Bounds on ground-state correlations in the Kondo lattice model on the trimerized chain at n = 1/2

Spin-½ electrons move on an infinite one-dimensional lattice with sites A, B and C in each cell. Each site i also has a localized spin ½, labelled i′. Each cell's bonds, with the far end's cell offset in brackets, are of two types:
  α (in trimers): A–B, B–C, with t = 1
  β (between trimers): C–A(1), with t = 0.7
Each site has two bonds.

  H = −Σ_bonds t T_ij + Σ_sites J_K S_i·S_i′,

with T_ij = Σ_σ (c†_iσ c_jσ + h.c.), n_i = n_i↑ + n_i↓ and S_i the spin at i. Here J_K = −2. There are n = 1/2 electrons per site, or 3/2 per cell, and e is the ground-state energy per site. What can be proved about ⟨S(A0)·S(A0′)⟩ and ⟨T(C0,A1)⟩ and about other local means, in any ground state averaged over the translations and point symmetries of H? Sites are named by position, so B1 is site B of cell 1.

Bounds and proved ranges are rounded outwards (lower ends down, upper ends up), and a tiny safety margin can shift even round values. Percentages and ratios come from the printed numbers.

Averaging also over spin rotations changes none of the means bounded here. The state's expectation values (moments) have the given density, and obey four more kinds of constraint. Minimizing and maximizing a mean over all symmetric moments that do so is a semidefinite program, whose dual certifies the range.

Positivity: ⟨O†O⟩ ≥ 0 for every O on one bond, and for all linear combinations of the following. Operators are taken from windows: those of radius 0 to 4, counted in bonds, around the site A0 hold 1, 3, 5, 7 and 9 sites. The largest supplies c_i; {b_i, S_i′ c_i}. That of radius 1 supplies S_i; {n_i, n_i², S_i S_i′}; c_i c_i; c†_i c_j; c_i c_j; ñ_i c_j; S_i c_j; c†_i c_j c_j; S_i S_j; c†_i c_j c_k; S_i c_l. Here a pair i, j is a bond; a triple i, j, k is any three connected sites; l is two bonds from i; ñ_i = n_i − 1; b_iσ = (2n_i,−σ − 1)c_iσ. Adjoints and all spin components are included, and an index may be primed. These involve 843 moments and give e ≥ −0.9809.

Energy: a ground state lies below every trial state. Uncorrelated sites, filled at random so as to minimize just the on-site terms, have energy −0.25. A Fermi sea among frozen local spins (hardly any net spin) gives e ≤ −0.9126. Matrix-product states of bond dimension 16, 40 and 100 give e ≤ −0.9308, −0.9387 and −0.9394. So the moments' energy is held below −0.9394.

Stationarity: ⟨[H, O]⟩ = 0 for every number-conserving O. A search among O of low degree gave 49 independent equations with no new moments, raising the bound to −0.9800. An example follows. We write S_ij = ½ c†_i σ c_j + h.c. (σ being the Pauli matrices).
O = Σ_σ c†_iσ c_jσ − h.c., with i = B1, j = A1, gives after merging equivalent terms
  −2⟨n(A1)⟩ + 2⟨n(B1)⟩ − ⟨T(A1,C1)⟩ + 0.7⟨T(C0,B1)⟩ + 2⟨S(A1′)·S(A1,B1)⟩ − 2⟨S(B1′)·S(A1,B1)⟩ = 0.
From the best trial state's unrounded means these terms are about −0.92, 1.16, −0.59, 0.33, 0.21 and −0.19, which cancel to two decimals. Without stationarity, the moments found at the lowest and highest ⟨S(A0)·S(A0′)⟩ make it 0.05 and −0.62.

Stability: the state is a ground state of H − μN for some chemical potential μ, so ⟨O†[H − μN, O]⟩ ≥ 0. This is imposed for linear combinations of one-site operators from the window of radius 1. Since μ is unknown, they have to conserve N. For Hermitian O it is the sum rule ⟨[O, [H, O]]⟩ ≥ 0, and with d_i = n_i↑ n_i↓ and X_ij = Σ_σ (c†_iσ c_jσ + h.c.) n_i,−σ:
  O = n(A1) gives ⟨T(A1,B1)⟩ + 0.7⟨T(C0,A1)⟩ ≥ 0;
  O = d(A1) gives ⟨X(A1,B1)⟩ + 0.7⟨X(C0,A1)⟩ ≥ 0;
  O = Sᶻ(A1) gives (4/3)⟨S(A1)·S(A1′)⟩ + 0.25⟨T(A1,B1)⟩ + 0.175⟨T(C0,A1)⟩ ≥ 0.

The table has the proved ranges as constraints are added, and then as some are weakened again.
constraints | ⟨S(A0)·S(A0′)⟩ | ⟨T(C0,A1)⟩ | seconds
single bonds and energy | −0.042 to 0.160 | 0.051 to 1.303 | 0.2
positivity and energy | 0.038 to 0.131 | 0.263 to 1.031 | 4
+ stationarity | 0.051 to 0.111 | 0.352 to 0.904 | 4
+ stability | 0.055 to 0.111 | 0.352 to 0.904 | 4
all four, with the mean-field ceiling −0.9126 | 0.050 to 0.117 | 0.222 to 0.975 | 4
no energy ceiling | −0.001 to 0.169 | −0.427 to 1.226 | 4
no energy ceiling and no stability | −0.480 to 0.176 | −1.315 to 1.316 | 3
For ⟨S(A0)·S(A0′)⟩, stationarity narrows the range by 35%, and stability then narrows it by 6.7%. With no ceiling it is 3.0 times as wide, and there stability cuts 74% of the range. For ⟨T(C0,A1)⟩, stationarity narrows the range by 28%. With no ceiling it is 3.0 times as wide, and there stability cuts 37% of the range.

With all constraints, and P_ij = c†_i↑ c†_i↓ c_j↓ c_j↑ + h.c., the proved ranges are these, beside uncertified values.
mean | bonds apart | proved range | best trial state | mean field
⟨n(B0)⟩ | 0 | 0.485 to 0.699 | 0.581 | 0.583
⟨n(A0)⟩ | 0 | 0.400 to 0.508 | 0.459 | 0.458
⟨d(A0)⟩ | 0 | 0.009 to 0.064 | 0.033 | 0.032
⟨d(B0)⟩ | 0 | 0.009 to 0.115 | 0.057 | 0.056
⟨T(C0,A1)⟩ | 1 | 0.352 to 0.904 | 0.679 | 0.688
⟨T(A0,B0)⟩ | 1 | 0.788 to 1.004 | 0.907 | 0.900
⟨S(A0)·S(A0′)⟩ | 0 | 0.055 to 0.111 | 0.083 | 0.071
⟨S(B0)·S(B0′)⟩ | 0 | 0.056 to 0.149 | 0.098 | 0.086
⟨S(A0′)·S(B0′)⟩ | 1 | −0.563 to 0.249 | 0.029 | 0.000
⟨S(A0)·S(B0)⟩ | 1 | −0.120 to −0.004 | −0.070 | −0.067
⟨S(C0′)·S(A1′)⟩ | 1 | −0.716 to 0.250 | −0.019 | 0.000
⟨S(C0)·S(A1)⟩ | 1 | −0.120 to 0.030 | −0.044 | −0.044
⟨n(A0) n(B0)⟩ | 1 | 0.073 to 0.231 | 0.143 | 0.136
⟨n(C0) n(A1)⟩ | 1 | 0.048 to 0.265 | 0.139 | 0.125
⟨n(C0) n(B1)⟩ | 2 | 0.079 to 0.429 | 0.236 | 0.235
⟨P(C0,A1)⟩ | 1 | −0.043 to 0.116 | 0.040 | 0.038

The sign of the spin correlation is antiferromagnetic for ⟨S(A0)·S(B0)⟩, and ferromagnetic for ⟨S(A0)·S(A0′)⟩ and ⟨S(B0)·S(B0′)⟩, and left open for ⟨S(A0′)·S(B0′)⟩, ⟨S(C0′)·S(A1′)⟩ and ⟨S(C0)·S(A1)⟩. The ranges exclude none of the mean-field values. The energy itself is known to 5.9% of the 0.6894 gained over the uncorrelated sites: −0.9800 ≤ e ≤ −0.9394.